The saturation field of the spin-½ Heisenberg distorted diamond chain

Each cell n ∈ ℤ has spins aₙ, bₙ and cₙ of length ½ (ħ = 1), and

H = H₀ − h Sᶻ_total, with H₀ = Σₙ [aₙ·bₙ + cₙ·aₙ₊₁ + 0.5 bₙ·cₙ + 0.25 (aₙ·cₙ + bₙ·aₙ₊₁)].

Bracket h_sat, the least h at which the polarized state is a ground state.

Upper bounds are rounded up, after adding a tiny safety margin.

The polarized state has ⟨H₀⟩ = 2 × 1/4 + 0.5 × 1/4 + 2 × 0.25 × 1/4 = 0.75 per cell. A magnon (one spin lowered by a step) of momentum k costs an eigenvalue of h + T, where the Hermitian matrix T has

T_aa = −1.25, T_bb = −0.875, T_cc = −0.875, T_ab = 0.5 + 0.125 e^(−ik), T_ac = 0.125 + 0.5 e^(−ik), T_bc = 0.25.

With u = cos k, det(h + T) = h³ − 3h² − 0.25uh + (151/64)h + (45/128)u − 45/128. This is h(h − 1.125)(h − 1.875) at k = 0 and (h − 0.625)(h² − 2.375h + 1.125) at k = π. Over all k, the largest root in h occurs at k = 0. Below it a magnon lowers the energy, so h_sat ≥ h₁ = 1.875, where det(h + T) = −(15/128)(u − 1).

For each spin let ν = ½ − Sᶻ and β = S⁺. Then, summing the quadratic form over sites, H = const + β†(h + T)β + V, with

V = Σₙ [ν(aₙ)ν(bₙ) + ν(cₙ)ν(aₙ₊₁) + 0.5 ν(bₙ)ν(cₙ) + 0.25 [ν(aₙ)ν(cₙ) + ν(bₙ)ν(aₙ₊₁)]].

At h = 1.875, with |A|² = A†A, β†(h + T)β = Σₙ [(1/64) |4a⁺ₙ + 8b⁺ₙ + 2c⁺ₙ + a⁺ₙ₊₁|² + (15/64) |2c⁺ₙ + a⁺ₙ₊₁|² + (1/16) |a⁺ₙ − a⁺ₙ₊₁|²]. Every part is nonnegative at h₁, so h_sat = h₁ exactly.

For comparison, H is the sum of the translates of

K = a₁·b₁ + c₁·a₂ + (1/2) b₁·c₁ + (1/4) (a₁·c₁ + b₁·a₂) − h[(1/2) (aᶻ₁ + aᶻ₂) + bᶻ₁ + cᶻ₁],

whose polarized state lies below all its states with 1, 2, 3 and 4 magnons beyond h ≈ 1.87500, 1.711, 0.635 and 0.000, so h_sat ≤ 1.87501.

With coupling g on aₙ·cₙ + bₙ·aₙ₊₁, the cluster c₁…b₃ confirms each h₁ as h_sat to 0.00001:

g | h₁ | reached at
−0.25 | (13 + √201)/16 ≈ 1.6986 | k = π
0.125 | (35 + √393)/32 ≈ 1.7133 | k = π
0.375 | 2.0625 | k = 0
0.5 | 2.25 | k = 0
0.75 | 2.625 | k = 0
1 | 3 | k = 0